Local energies for Rydberg atoms with blockade on a graph of five sites and five bonds

The bonds ⟨ij⟩ are 1–2, 2–3, 2–4, 2–5, 4–5. Each atom is 0 or 1 (excited, at energy δ), and bonded atoms are never both excited. Each allowed flip has amplitude −g. Enclose the lowest eigenvalue E₀ for
  (a) g = 3; δ = −4 on sites 4, 5 and −3 elsewhere
  (b) g = 1 on site 2 and 3 elsewhere; δ = 1 on site 2 and 4 elsewhere
  (c) g = 3 on sites 1, 3 and 2 elsewhere; δ = −2 on sites 4, 5 and 1 elsewhere

Bounds are rounded outwards (lower ones down, upper ones up). Percentages come from the rounded numbers as printed.

(a) No off-diagonal element is positive, so by Perron–Frobenius some ground state is nonnegative and has every symmetry. Up to the site permutations (1 3) and (4 5), the amplitudes (with their weights) are ψ₁ on 00000 (1), ψ₂ on 10000 (2), ψ₃ on 01000 (1), ψ₄ on 00010 (2), ψ₅ on 10100 (1), ψ₆ on 10010 (4), ψ₇ on 10110 (2). The weight w counts the configurations that share an amplitude. H is symmetric for the squared norm Σ wψ², and ⟨H⟩ = Σ wψ(Hψ)/Σ wψ². On the amplitudes, H acts as
  (Hψ)₁ = −6ψ₂ − 3ψ₃ − 6ψ₄
  (Hψ)₂ = −3ψ₁ − 3ψ₂ − 3ψ₅ − 6ψ₆
  (Hψ)₃ = −3ψ₁ − 3ψ₃
  (Hψ)₄ = −3ψ₁ − 4ψ₄ − 6ψ₆
  (Hψ)₅ = −6ψ₂ − 6ψ₅ − 6ψ₇
  (Hψ)₆ = −3ψ₂ − 3ψ₄ − 7ψ₆ − 3ψ₇
  (Hψ)₇ = −3ψ₅ − 6ψ₆ − 10ψ₇
The row sums are −15, −15, −6, −13, −18, −16, −19, so E₀ ≥ −19 (Gershgorin).

For any positive ψ, the lowest level is a weighted average of the entry-by-entry ratios Hψ/ψ, as the overlap of ψ with that nonnegative ground state shows. So the least ratio is a lower bound (Barta), while ⟨H⟩ is an upper bound. ψ = (2, 3, 1, 2, 5, 3, 5) gives Hψ = (−33, −48, −9, −32, −78, −51, −83), with ratios −16.5, −16, −9, −16, −15.6, −17, −16.6. The least gives E₀ ≥ −17, and ⟨H⟩ = (−66 − 288 − 9 − 128 − 390 − 612 − 830)/(4 + 18 + 1 + 8 + 25 + 36 + 50) = −2323/142 ≤ −16.3591.

ψ = (7, 10, 2, 7, 16, 11, 18) gives Hψ = (−108, −165, −27, −115, −264, −182, −294), with ratios of about −15.43, −16.5, −13.5, −16.43, −16.5, −16.55, −16.33. The least gives E₀ ≥ −182/11 ≥ −16.5455, and ⟨H⟩ = (−756 − 3300 − 54 − 1610 − 4224 − 8008 − 10584)/(49 + 200 + 4 + 98 + 256 + 484 + 648) ≤ −16.4094.

ψ = (30, 46, 7, 32, 74, 51, 82) gives Hψ = (−489, −756, −111, −524, −1212, −837, −1348), with ratios of about −16.3, −16.43, −15.86, −16.375, −16.38, −16.41, −16.44. The least gives E₀ ≥ −674/41 ≥ −16.4391, and ⟨H⟩ = (−14670 − 69552 − 777 − 33536 − 89688 − 170748 − 221072)/(900 + 4232 + 49 + 2048 + 5476 + 10404 + 13448) ≤ −16.4139.

Hence −16.4391 ≤ E₀ ≤ −16.4139, a gap of 0.39% of the trial energy's depth below the best unsymmetrized configuration (at −10). Numerically (uncertified) E₀ ≈ −16.4140, so the lower bound has over 99% of the slack.

(b) Now
  (Hψ)₁ = −6ψ₂ − ψ₃ − 6ψ₄
  (Hψ)₂ = −3ψ₁ + 4ψ₂ − 3ψ₅ − 6ψ₆
  (Hψ)₃ = −ψ₁ + ψ₃
  (Hψ)₄ = −3ψ₁ + 4ψ₄ − 6ψ₆
  (Hψ)₅ = −6ψ₂ + 8ψ₅ − 6ψ₇
  (Hψ)₆ = −3ψ₂ − 3ψ₄ + 8ψ₆ − 3ψ₇
  (Hψ)₇ = −3ψ₅ − 6ψ₆ + 12ψ₇
The row sums are −13, −8, 0, −5, −4, −1, 3, so E₀ ≥ −13.

ψ = (6, 4, 1, 3, 2, 2, 1) gives Hψ = (−43, −20, −5, −18, −14, −8, −6), with ratios of about −7.17, −5, −5, −6, −7, −4, −6. The least gives E₀ ≥ −43/6 ≥ −7.1667, and ⟨H⟩ = (−258 − 160 − 5 − 108 − 28 − 64 − 12)/(36 + 32 + 1 + 18 + 4 + 16 + 2) = −635/109 ≤ −5.8256.

ψ = (20, 11, 3, 9, 6, 5, 3) gives Hψ = (−123, −64, −17, −54, −36, −29, −12), with ratios of about −6.15, −5.82, −5.67, −6, −6, −5.8, −4. The least gives E₀ ≥ −6.15, and ⟨H⟩ = (−2460 − 1408 − 51 − 972 − 216 − 580 − 72)/(400 + 242 + 9 + 162 + 36 + 100 + 18) = −5759/967 ≤ −5.9555.

ψ = (88, 47, 13, 39, 26, 21, 12) gives Hψ = (−529, −280, −75, −234, −146, −126, −60), with ratios of about −6.01, −5.96, −5.77, −6, −5.62, −6, −5. The least gives E₀ ≥ −529/88 ≥ −6.0114, and ⟨H⟩ = (−46552 − 26320 − 975 − 18252 − 3796 − 10584 − 1440)/(7744 + 4418 + 169 + 3042 + 676 + 1764 + 288) ≤ −5.9620.

Hence −6.0114 ≤ E₀ ≤ −5.9620, a gap of 0.83% of the trial energy's depth below the best unsymmetrized configuration (at 0). Numerically E₀ ≈ −5.9640, so the lower bound has 96% of the slack.

(c) Now
  (Hψ)₁ = −6ψ₂ − 2ψ₃ − 4ψ₄
  (Hψ)₂ = −3ψ₁ + ψ₂ − 3ψ₅ − 4ψ₆
  (Hψ)₃ = −2ψ₁ + ψ₃
  (Hψ)₄ = −2ψ₁ − 2ψ₄ − 6ψ₆
  (Hψ)₅ = −6ψ₂ + 2ψ₅ − 4ψ₇
  (Hψ)₆ = −2ψ₂ − 3ψ₄ − ψ₆ − 3ψ₇
  (Hψ)₇ = −2ψ₅ − 6ψ₆
The row sums are −12, −9, −1, −10, −8, −9, −8, so E₀ ≥ −12.

ψ = (6, 5, 2, 6, 4, 5, 4) gives Hψ = (−58, −45, −10, −54, −38, −45, −38), with ratios of about −9.67, −9, −5, −9, −9.5, −9, −9.5. The least gives E₀ ≥ −29/3 ≥ −9.6667, and ⟨H⟩ = (−348 − 450 − 20 − 648 − 152 − 900 − 304)/(36 + 50 + 4 + 72 + 16 + 100 + 32) = −1411/155 ≤ −9.1032.

ψ = (15, 12, 3, 15, 10, 12, 10) gives Hψ = (−138, −111, −27, −132, −92, −111, −92), with ratios −9.2, −9.25, −9, −8.8, −9.2, −9.25, −9.2. The least gives E₀ ≥ −37/4 = −9.25, and ⟨H⟩ = (−2070 − 2664 − 81 − 3960 − 920 − 5328 − 1840)/(225 + 288 + 9 + 450 + 100 + 576 + 200) = −73/8 = −9.125.

ψ = (66, 54, 14, 63, 46, 53, 45) gives Hψ = (−604, −494, −118, −576, −412, −485, −410), with ratios of about −9.15, −9.15, −8.43, −9.14, −8.96, −9.15, −9.11. The least gives E₀ ≥ −302/33 ≥ −9.1516, and ⟨H⟩ = (−39864 − 53352 − 1652 − 72576 − 18952 − 102820 − 36900)/(4356 + 5832 + 196 + 7938 + 2116 + 11236 + 4050) ≤ −9.1287.

Hence −9.1516 ≤ E₀ ≤ −9.1287, a gap of 0.32% of the trial energy's depth below the best unsymmetrized configuration (at −2). Numerically E₀ ≈ −9.1292, so the lower bound has 98% of the slack.